Ground-state energy of soft matter in 6 dimensions with the dome-shaped repulsion max(0, 1 − (r/2.2)²)³

Identical classical particles lie in 6 dimensions at mean density 1, with the pair energy v(r) = max(0, 1 − (r/2.2)²)³. They may coincide. Bound e₀, the infimum of the energy per particle e over all periodic configurations, with any cell and any number of particles in it.

Bounds are rounded outwards (lower ones down, upper ones up). Unless stated otherwise, gaps come from the printed bounds.

Poisson summation gives, for any smooth and rapidly falling radial h,
e = [ĥ(0) − h(0)]/2 + ½ Σ n (v − h)(r) + ½ Σ m ĥ(k),
where n is the mean number of partners at distance r, m ≥ 0 is the Bragg intensity at |k| > 0 (1 for each reciprocal vector of a lattice), and transforms use exp(−2πik·x). The first term is Cohn and Kumar's bound if h ≤ v and ĥ ≥ 0. Numerically v̂(0) = 29.296, and v̂ dips to −0.15 at k = 0.80, so h = v isn't allowed. The E₆* crystal has its first Bragg shell at 1.290, and putting that at the dip would take (1.290/0.80)⁶ = 18 particles per site.

The best trial crystal from a wider scan, and four of its rivals, with each pair on a site costing v(0) = 1. Both v and e use the unrounded r, and e covers all shells, with the tail bounded.
crystal | per site | first three r (n) on other sites | v(r) | e, at most
E₆ | 16 | 2.049 (1152), 2.897 (4320), 3.548 (11520) | 0.00235, 0, 0 | 8.854
E₆ | 15 | 2.027 (1080), 2.866 (4050), 3.51 (10800) | 0.00347, 0, 0 | 8.875
E₆ | 17 | 2.069 (1224), 2.926 (4590), 3.584 (12240) | 0.00153, 0, 0 | 8.938
E₆ | 14 | 2.003 (1008), 2.833 (3780), 3.47 (10080) | 0.00497, 0, 0 | 9.008
E₆ | 18 | 2.089 (1296), 2.954 (4860), 3.618 (12960) | 0.000948, 0, 0 | 9.12
Thick alternating slabs of two crystals do better, by 0.0007 before rounding: E₆ with 16 per site (volume 0.99 per particle, e ≤ 8.945) and E₆ with 15 per site (volume 1.03 per particle, e ≤ 8.580). The lever rule gives them 3/4 and 1/4 of the particles, so e₀ ≤ 8.854.

A certificate of degree 3. With x = 0.4πr² and y = πk²/0.4, the transform takes x, x², x³ times e⁻ˣ to 3 − y, 12 − 8y + y², 60 − 60y + 15y² − y³ times 0.4^(−3) e⁻ʸ. So
h = (0.997 + 0.126x + 0.0874x² − 0.0249x³) e⁻ˣ has
ĥ = 0.4^(−3) (0.9298 + 0.6688y − 0.2861y² + 0.0249y³) e⁻ʸ.
Interval arithmetic proves h ≤ v and ĥ ≥ 0. It's nearly tight at r = 0 (v = 1.000, h = 0.9970), r = 2.07 (v = 0.001509, h = 0.001478) and k = 0.89 (ĥ = 0.00040). With ĥ(0) = 14.528 it gives e₀ ≥ 6.7.

Higher degrees, verified in the same way, with the best of five widths. Gaps are relative to the correlation energy, 5.794, by which the upper bound undercuts the 14.648 of uncorrelated particles. The shells (uncertified) are the first with a weight over 0.001 in the relaxed optimum, the cheapest n, m ≥ 0 that obey Poisson's formula to that degree. No configuration need have them.
degree | x/πr² | r (n) | k (m) | lower bound | gap | seconds (for that width)
3 | 0.4 | 0 (11.5), 2.07 (1440) | 0.895 (117) | 6.82 | 35% | 0.04
7 | 0.4 | 0 (13.4), 2.06 (1281), 3.121 (9708) | 0.847 (89.1), 1.284 (677) | 7.881 | 17% | 0.07
15 | 0.4 | 0 (13.7), 2.058 (1253), 3.044 (7033) | 0.841 (85.5), 1.244 (480) | 8.054 | 14% | 0.09
27 | 0.6 | 0 (13.7), 2.058 (1252), 3.039 (6864) | 0.84 (85.3), 1.242 (468) | 8.062 | 14% | 0.2
Degree 41 gave no better verified bound. So 8.062 ≤ e₀ ≤ 8.854.

The gap, from unrounded values, shell by shell in the best trial state (within a slab, m is multiplied by its density):
crystal, per site | shell | n or m | share of gap
E₆, 16 | r = 0 | 15 | under 0.1%
E₆, 16 | r = 2.045 | 1152 | 1.2%
E₆, 16 | k = 0.798 | 54.5 | 21.6%
E₆, 16 | k = 0.978 | 72.7 | 38.7%
E₆, 15 | r = 0 | 14 | under 0.1%
E₆, 15 | r = 2.037 | 1080 | 1.0%
E₆, 15 | k = 0.802 | 52.4 | 5.7%
E₆, 15 | k = 0.982 | 69.9 | 12.4%
The density difference between the slabs, which is intensity near k = 0, supplies 0.3%. Farther shells supply 19.1%.

The last h also proves e₀ ≥ 8.562ρ − 0.5 at every density ρ. If no two particles are closer than r₀, h ≤ v is only needed beyond it, and degree 41 gives e ≥ 8.194 for r₀ = 0.2, e ≥ 8.405 for r₀ = 0.3 and e ≥ 9.757 for r₀ = 0.5. So no configuration that keeps all particles 0.5 apart can reach e₀.